Particular solutions in a convex pentagon

The vertices are A(0, 0), B(4, 0), C(3, 4), D(2, 4) and E(0, 1), anticlockwise. Enclose the lowest eigenvalues of the continuum −∇² with hard walls.

Bounds are rounded outwards (lower ones down, upper ones up), and the relative error ε is rounded up.

In polar coordinates about a corner, with θ = 0 on the next side and continuous across the polygon, write [ν] = J_ν(1.41r) sin νθ. If ν is a multiple of 180°/angle, this vanishes on both adjacent sides. The sum u of the terms below solves −∇²u = 1.41²u exactly, and is fitted to be small on the walls. Every fit starts from an accurate finite-element estimate of the level.

corner | angle | terms | r, θ at (2, 1.4) | value there
A | 90° | −0.83[2] | 2.441, 35.0° | −0.363
B | 75.96° | 2.03[2.370] | 2.441, 41.0° | 0.935
C | 104.04° | 0.68[3.460] | 2.786, 69.0° | −0.211
D | 123.69° | 0.52[1.455] + 0.51[2.911] | 2.600, 33.7° | 0.324
E | 146.31° | 0.46[1.230] − 0.48[2.461] − 0.91[3.691] | 2.040, 101.3° | 0.318

side | u at its midpoint, corner by corner | proved bound on its size along the side
AB | −0.202 − 0.027 + 0.232 = 0.003 | 0.031
BC | 0.121 + 0.081 − 0.205 = −0.003 | 0.022
CD | 0.2336 − 0.0693 − 0.1453 = 0.0190 | 0.020
DE | −0.235 + 0.062 + 0.165 = −0.008 | 0.037
EA | −0.016 + 0.013 + 0.002 = −0.001 | 0.031

On the disc of radius 1.4 about (2, 1.4), the angular mean of u is 1.003 J₀(1.41r), whose square integrates to 1.003²π×1.4²(J₀² + J₁²), with J₀ = 0.239 and J₁ = 0.578 at the rim. So ‖u‖ ≥ 1.55. Then ε = (wall maximum)√area/‖u‖ ≤ 0.037√11/1.55 ≤ 0.080, and Moler–Payne puts a level between 1.41²/(1 ± ε), in [1.84, 2.17]. It is λ₁, since finite elements prove λ₂ ≥ 4.23. Longer sums, with the wavenumber refitted, give:

terms | relative error ε | lower | upper | time
16 | 0.014 | 1.951 | 2.007 | 0.2 s
24 | 0.00065 | 1.9777 | 1.9804 | 0.2 s
32 | 3.3×10⁻⁵ | 1.97900 | 1.97914 | 0.3 s
40 | 3.9×10⁻⁶ | 1.979061 | 1.979078 | 0.4 s
48 | 1.4×10⁻⁶ | 1.9790668 | 1.9790725 | 0.4 s

With one corner left out and all 32 terms placed at the others, ε is 0.011 without E (ν = 1.230), 0.0054 without D (ν = 1.455), 0.0012 without C (ν = 1.730), 0.00063 without B (ν = 2.370) and 0.00024 without A (ν = 2).

Higher levels are enclosed in the same way, and numbered by finite-element bounds on their neighbours.

level | the one before ≤ | the next ≥ | ε, 48 terms | enclosure
2 | 1.98 | 4.98 | 3.9×10⁻⁶ | 4.264245 to 4.264280
3 | 4.27 | 7.33 | 4.1×10⁻⁶ | 5.017431 to 5.017473
4 | 5.02 | 8.47 | 9.5×10⁻⁶ | 7.41809 to 7.41824